Handy–Bessis bounds for the well 2x⁴ − 2x³ − x

A particle on the whole line has H = ½p² + V, with V = 2x⁴ − 2x³ − x and ħ = m = 1. Bound the lowest level, E₀.

Bounds, including derived ones, are rounded outwards (lower ones down, upper ones up). Widths come from the printed numbers.

The lowest state has no node, so μₜ = ∫xᵗψ dx are the moments of a positive measure. For a test function h, (H − E)h = R with
  R = −0.5h″ + (2x⁴ − 2x³ − x − E)h.
At E = E₀, ∫Rψ dx = 0. Taking h = xᵗ gives
  2μₜ₊₄ − 2μₜ₊₃ − μₜ₊₁ − Eμₜ − 0.5t(t − 1)μₜ₋₂ = 0
With μ₀ = 1, in terms of E, μ₁, μ₂ and μ₃,
  μ₄ = 0.5E + 0.5μ₁ + μ₃
  μ₅ = 0.5E + 0.5μ₁ + 0.5Eμ₁ + 0.5μ₂ + μ₃
  μ₆ = 0.5 + 0.5E + 0.5μ₁ + 0.5Eμ₁ + 0.5μ₂ + 0.5Eμ₂ + 1.5μ₃
  μ₇ = 0.5 + 0.75E + 2.25μ₁ + 0.5Eμ₁ + 0.5μ₂ + 0.5Eμ₂ + 2μ₃ + 0.5Eμ₃

Their Hankel matrix must be positive. For instance,
  μ₂μ₄ − μ₃² = 0.5Eμ₂ + 0.5μ₁μ₂ + μ₂μ₃ − μ₃² ≥ 0
Where that fails, some h has R > 0, which the integral above forbids at E₀. At E = −0.6,
  h = x⁴ − 3x³ + 2x + 6
  h″ = 12x² − 18x
  R = 2x⁸ − 8x⁷ + 6x⁶ + 3x⁵ + 11.6x⁴ − 13.8x³ − 8x² + 4.2x + 3.6
R is positive, with minimum 0.44 at x ≈ 0.920. As h > 0 too, the local energy E + R/h exceeds E, and E₀ > −0.6 (Barta).
At E = 0.8,
  h = x⁶ − 3x⁵ − 6x⁴ + 16x³ + 20x² − 24x − 26
  h″ = 30x⁴ − 60x³ − 72x² + 96x + 40
  R = 2x¹⁰ − 8x⁹ − 6x⁸ + 43x⁷ + 10.2x⁶ − 79.6x⁵ − 30.2x⁴ + 49.2x³ + 44x² − 2.8x + 0.8
R is positive, with minimum 0.76 at x ≈ 0.0303. Here h changes sign at x ≈ −1.00 and 1.66. Kept only where h < 0, so that hR < 0, the test function is a trial state of energy below E, so E₀ < 0.8.
The table has the best bounds found as more moments are used, each with an exactly checked h. Diagonalization guides the search for E. The interval's width is relative to the first excitation energy, E₁ − E₀ ≈ 2.11.

moments up to | matrix size | E₀ | width | seconds
x⁴ | 3 | ≥ −1.1 | — | 0.02
x⁶ | 4 | ≥ −1.1 | — | 0.02
x⁸ | 5 | ≥ −0.4 | — | 0.03
x¹⁰ | 6 | [−0.09, 0.63] | 0.34 | 0.04
x¹² | 7 | [−0.06, 0.33] | 0.18 | 0.05
x¹⁴ | 8 | [0.141, 0.32] | 0.085 | 0.05
x¹⁶ | 9 | [0.145, 0.207] | 0.029 | 0.06
x²⁰ | 11 | [0.1817, 0.192] | 0.0049 | 0.08
x²⁴ | 13 | [0.18446, 0.1859] | 6.8×10⁻⁴ | 0.1
x²⁸ | 15 | [0.18474, 0.18493] | 9.0×10⁻⁵ | 0.2
x³² | 17 | [0.184843, 0.184868] | 1.2×10⁻⁵ | 0.2
x⁴⁰ | 21 | [0.18486100, 0.18486140] | 1.9×10⁻⁷ | 0.4

Any positive factor may multiply both the measure and the test function, which changes the recursion. With moments up to x¹⁴, and factors scaled to the diagonalized state's size:

factor | E₀ | width
exp(−0.2x²) | [0.145, 0.25] | 0.050
exp(−0.5x²) | [0.148, 0.199] | 0.024
exp(−x²) | [0.178, 0.203] | 0.012

With the factor exp(−x²),
  R = −0.5h″ + 2xh′ + (2x⁴ − 2x³ − 2x² − x + 1 − E)h
  2μₜ₊₄ − 2μₜ₊₃ − 2μₜ₊₂ − μₜ₊₁ + [(2t + 1) − E]μₜ − 0.5t(t − 1)μₜ₋₂ = 0
At E = 0.14,
  h = x⁸ − 2x⁷ − 3x⁶ + 4x⁴ + 11x³ + 15.4x² + 18.1x + 18.1
  h′ = 8x⁷ − 14x⁶ − 18x⁵ + 16x³ + 33x² + 30.8x + 18.1
  h″ = 56x⁶ − 84x⁵ − 90x⁴ + 48x² + 66x + 30.8
  R = 2x¹² − 6x¹¹ − 4x¹⁰ + 9x⁹ + 32.86x⁸ − 12.72x⁷ − 65.78x⁶ + 21.4x⁵ + 38.64x⁴ − 12.34x³ − 3.456x² + 0.666x + 0.166
R is positive, with minimum 0.017 at x ≈ 0.358. Also h > 0, so E₀ > 0.14.
At E = 0.8,
  h = x⁴ − x³ − x² − 3x − 3
  h′ = 4x³ − 3x² − 2x − 3
  h″ = 12x² − 6x − 2
  R = 2x⁸ − 4x⁷ − 2x⁶ − 3x⁵ + 11.2x⁴ + 6.8x³ − 1.2x² − 0.6x + 0.4
R is positive, with minimum 0.30 at x ≈ 0.194. Here h changes sign at x ≈ −0.856 and 2.27, so E₀ < 0.8.

moments up to | E₀ with this factor | width | seconds
x⁴ | ≥ −2.5 | — | 0.02
x⁶ | [−0.31, 1.3] | 0.76 | 0.02
x⁸ | [−0.06, 0.64] | 0.33 | 0.03
x¹⁰ | [0.01, 0.24] | 0.11 | 0.04
x¹² | [0.151, 0.235] | 0.040 | 0.05
x¹⁴ | [0.178, 0.203] | 0.012 | 0.06
x¹⁶ | [0.179, 0.1866] | 0.0036 | 0.07
x²⁰ | [0.18471, 0.18534] | 3.0×10⁻⁴ | 0.09
x²⁴ | [0.184833, 0.184887] | 2.6×10⁻⁵ | 0.1
x²⁸ | [0.1848579, 0.1848622] | 2.0×10⁻⁶ | 0.2
x³² | [0.18486102, 0.18486138] | 1.7×10⁻⁷ | 0.2

Perturbation theory about the oscillator 2x², whose lowest state is exp(−x²), multiplies that state by 1 + h₁ + h₂ + …, with
  h₁ = (24x + 3x² + 8x³ − 6x⁴)/24
  h₂ = (−1800x + 5310x² − 960x³ + 2595x⁴ − 1776x⁵ + 380x⁶ − 480x⁷ + 180x⁸)/5760
Its partial sums, of the terms as rounded, compare with the best bounds on E₀ as follows.

order | energy term | sum | (sum − nearer bound)/(E₁ − E₀)
0 and 1 | 0.875 | 0.875 | 0.33
2 | −59/64 ≈ −0.922 | −0.047 | −0.11
3 | 645/512 ≈ 1.260 | 1.213 | 0.49
4 | ≈ −4.950 | −3.737 | −1.9
5 | ≈ 22.162 | 18.425 | 8.6
6 | ≈ −119.386 | −100.961 | −48

Let E* be the lowest level for V = 2x⁴ − 2x³ − 0.5x. With test functions exp(−x²) h,
  R = −0.5h″ + 2xh′ + (2x⁴ − 2x³ − 2x² − 0.5x + 1 − E)h
  2μₜ₊₄ − 2μₜ₊₃ − 2μₜ₊₂ − 0.5μₜ₊₁ + [(2t + 1) − E]μₜ − 0.5t(t − 1)μₜ₋₂ = 0
  μ₄ = −0.5 + 0.5E + 0.25μ₁ + μ₂ + μ₃
  μ₅ = −0.5 + 0.5E − 1.25μ₁ + 0.5Eμ₁ + 1.25μ₂ + 2μ₃
  μ₆ = −0.5 + E − μ₁ + 0.5Eμ₁ − 0.25μ₂ + 0.5Eμ₂ + 3.25μ₃
At E = −0.1,
  h = x² + x + 1.4
  h′ = 2x + 1
  h″ = 2
  R = 2x⁶ − 1.2x⁴ − 5.3x³ + 1.8x² + 2.4x + 0.54
R is positive, with minimum 0.090 at x ≈ 1.10. Also h > 0, so E* > −0.1.
At E = 0.5,
  h = x⁶ + 2x⁵ − 7x³ − 7x² − 10x − 13
  h′ = 6x⁵ + 10x⁴ − 21x² − 14x − 10
  h″ = 30x⁴ + 40x³ − 42x − 14
  R = 2x¹⁰ + 2x⁹ − 6x⁸ − 18.5x⁷ + 11.5x⁶ + 29x⁵ − 3.5x⁴ − 16x³ − 0.5x² + 2.5x + 0.5
R is positive, with minimum 0.048 at x ≈ −0.283. Here h changes sign at x ≈ −1.25 and 1.95, so E* < 0.5.
Moments up to x³² put E* in [0.43702712, 0.43702736], and E* − E₀ in [0.25216574, 0.25216634].